Four polarized electrons on a sphere around a monopole

Four polarized electrons move on a continuous sphere of radius R = 1.5 bohr, pierced evenly by eight flux quanta (all Landau levels, no Zeeman term). In units of R and ħ²/mR², and with kinetic momenta π, H = Σ½πᵢ² + ΣV over six pairs, with V = 1.5/r along the chord r. E is the lowest level with L = 5.

Bounds are rounded outwards (lower ones down, upper ones up). Gaps come from the printed numbers.

Shells l = 4, 5, 6, 7, … have energies 2, 7, 13, 20, … This symmetry first occurs in the configuration (4)⁴, and has 1, 8, 13, 8, 10, 30, 7, … multiplets at kinetic energies 8, 13, 18, 19, 23, 24, 26, … So r ≤ 2 gives E ≥ 8 + 6 × 0.75 = 12.5.

In Legendre polynomials 1/r = ΣPₖ and r = 4/3 − (4/5)P₁ − (4/21)P₂ − (4/45)P₃ − (4/77)P₄ − … By exchange symmetry and angular momentum J, that state and the first of some other symmetries have these numbers of pairs.
pair | J | ⟨1/r⟩ = ⟨P₀⟩ + ⟨P₁⟩ + … | ⟨r⟩ | L = 5 | L = 3 | L = 7 | L = 8
(4)², antisymmetric | 1 | 1 − 19/25 + 119/275 − 49/275 + 7/143 + … = 228/425 | 3024/1615 | 8/15 | 5/6 | 1/10 | 19/30
(4)², antisymmetric | 3 | 1 − 14/25 + 334/3025 + 191/3025 − 73/1573 + … ≈ 0.57654 | 1.7568 | 322/165 | 47/33 | 628/495 | 364/495
(4)², antisymmetric | 5 | 1 − 1/5 − 133/605 + 49/605 + 581/20449 + … ≈ 0.67882 | 1.5269 | 47/39 | 13/6 | 529/234 | 337/234
(4)², antisymmetric | 7 | 1 + 8/25 − 392/3025 − 392/3025 − 784/20449 + … ≈ 1.0171 | 1.1157 | 991/429 | 52/33 | 339/143 | 1369/429
For L = 5, first order is 8 + 1.5 × (0.2861 + 1.1251 + 0.8181 + 2.3495), so E ≤ 14.869. Bazley's V ≥ Π(ΠV⁻¹Π)⁻¹Π, with Π projecting on this configuration, puts 1/⟨r⟩ for ⟨1/r⟩, giving 8 + 1.5 × (0.2848 + 1.1108 + 0.7893 + 2.0705) ≈ 14.383, but the untouched levels start at 13, so only that much is proved.

Projecting V + c on all products under a kinetic cut leaves the others above cut − 6c. For example 1/(V + 3.3) ≈ 0.218 − 0.0470P₁ − 0.0306P₂ − 0.0216P₃ − … Against Rayleigh–Ritz there, relative to the Coulomb shift 6.76:
cut | multiplets | c | lower | upper | gap | time
18 | 9 | 0.5 | 14.642 | 14.782 | 2.1% | 70 ms
23 | 30 | 1.3 | 14.713 | 14.766 | 0.78% | 0.22 s
29 | 79 | 2.3 | 14.733 | 14.760 | 0.40% | 0.42 s
35 | 176 | 3.3 | 14.742 | 14.758 | 0.24% | 1.8 s
At the last cut c = 0 would give 14.728. Altogether 14.742 ≤ E ≤ 14.758. In the trial state's main configurations, the projected (and trial) state has weight 0.984 (0.983) in (4)⁴, 0.015 (0.015) in (4)³(5) and 0.001 (0.001) in (4)²(5)², and its pairs average P₁ ≈ −0.186 (−0.186), P₂ ≈ −0.045 (−0.046) and P₃ ≈ −0.016 (−0.016).

The same method encloses those other symmetries' lowest levels.
symmetry | first in | first order | lowest level | against E
L = 3 | (4)⁴ | 8 + 1.5 × (0.4471 + 0.8211 + 1.4708 + 1.6027) ≈ 14.513 | [14.443, 14.464] | 0.278 to 0.315 below
L = 7 | (4)⁴ | 8 + 1.5 × (0.0536 + 0.7314 + 1.5346 + 2.4112) ≈ 15.096 | [14.957, 14.979] | 0.199 to 0.237 above
L = 8 | (4)⁴ | 8 + 1.5 × (0.3398 + 0.4240 + 0.9776 + 3.2457) ≈ 15.481 | [15.303, 15.327] | 0.545 to 0.585 above